Two unequal rooms joined by two doors

The hard box 0 < x < 17, 0 < y < 11 has a thin hard wall at x = 13, open for 0 < y < 3 and 7 < y < 10. Bound the lowest levels of the continuum −∇².

Bounds, including those on the lowest level's shift, are rounded outwards (lower ones down, upper ones up). Gaps, percentages and the shift come from the printed numbers.

Without the wall, the first levels are 410π²/34969 = 0.1157 and 773π²/34969 = 0.2182. With the doors shut, the first is 290π²/20449 = 0.139967. At energy E, the mode sin qy with q = mπ/11 has κ = √(q² − E), and with unit value at the wall and zero at both ends, its slope drops there by D = κ(coth 13κ + coth 4κ).

Weinstein's method lowers the levels by relaxing ψ = 0 on the wall to the single condition ∫gψ dy = 0. Take g = 8 on (3, 3.25), 4 on (3.25, 6.75), 12 on (6.75, 7), 6 on (10, 10.25) and 1 on (10.25, 11), so that G = ∫g sin qy dy = [8 cos(3q) − 4 cos(13q/4) + 8 cos(27q/4) − 12 cos(7q) + 6 cos(10q) − 5 cos(41q/4) − cos(11q)]/q. At E = 0.138:

m | κ | D | G | G²/D ≤
1 | 0.237556i | −4.278 | 18.0666 | −76.29
2 | 0.4339 | 0.8956 | 2.276 | 5.79
3 | 0.7721 | 1.5474 | −7.4710 | 36.08
4 | 1.0803 | 2.161 | −2.842 | 3.74
5 | 1.379 | 2.758 | 1.248 | 0.57
6 | 1.673 | 3.346 | −5.096 | 7.77
7 | 1.9644 | 3.929 | 5.354 | 7.30
8 | 2.2544 | 4.509 | 2.052 | 0.94
9 | 2.5434 | 5.087 | 0.026 | 0.01
10 | 2.8317 | 5.663 | −1.065 | 0.21

The later terms add at most 13.11, for a total of at most −0.77. A negative total means that the constraint removes the one level below E, so λ₁ ≥ 0.138. From above, let ψ solve −∇²ψ = Eψ in each room. Across the doors it is piecewise linear, with 0 at the ends and 3 at 1.5, 4 at 2.5, 5 at 7.5, 6 at 8.5 and 4 at 9.5. Its transform is F = [sin(3q/2) + 9 sin(5q/2) − 8 sin(3q) − 10 sin(7q) + 9 sin(15q/2) + 3 sin(17q/2) + 6 sin(19q/2) − 8 sin(10q)]/q². At E = 0.139:

m | κ | D | F | F²D ≤
1 | 0.2396519i | −9.005 | 11.541 | −1199
2 | 0.43274 | 0.8935 | −6.321 | 36
3 | 0.7714 | 1.546 | 14.356 | 319
4 | 1.080 | 2.160 | 2.433 | 13
5 | 1.3785 | 2.757 | −1.455 | 6
6 | 1.6725 | 3.345 | 5.100 | 88
7 | 1.964 | 3.928 | −4.890 | 94
8 | 2.254 | 4.508 | −1.189 | 7
9 | 2.543 | 5.086 | −0.579 | 2
10 | 2.8316 | 5.663 | 0.130 | 1

The later terms add at most 112, for a total of at most −521. This has the sign of ∫|∇ψ|² − Eψ², so λ₁ ≤ 0.139. With several functions of each kind the sums become matrices, whose negative eigenvalues count the levels. The first row below starts afresh, with a constant g on each piece of wall and a single hat function in each door, and later rows subdivide these, most finely near the wall's tips.

functions g, ψ | λ₁ | λ₂ | λ₃ | λ₄ | λ₁'s gap/shift | time
2, 2 | 0.1376 to 0.1387 | 0.3027 to 0.3092 | 0.364 to 0.381 | 0.465 to 0.539 | 59% | 90 ms
9, 8 | 0.13803 to 0.13820 | 0.3057 to 0.3067 | 0.3786 to 0.3793 | 0.5224 to 0.5276 | 9.1% | 0.2 s
18, 18 | 0.138087 to 0.138129 | 0.3060 to 0.3063 | 0.3789 to 0.3791 | 0.5245 to 0.5258 | 2.3% | 0.2 s
35, 38 | 0.1381048 to 0.1381085 | 0.3061 to 0.3062 | 0.3789 to 0.3790 | 0.5250 to 0.5252 | 0.20% | 0.4 s

The shift of λ₁ from the shut room is 0.001858 to 0.001863, and the table divides by the first. That is 7.7% of what removing the wall would give, with 55% of it open.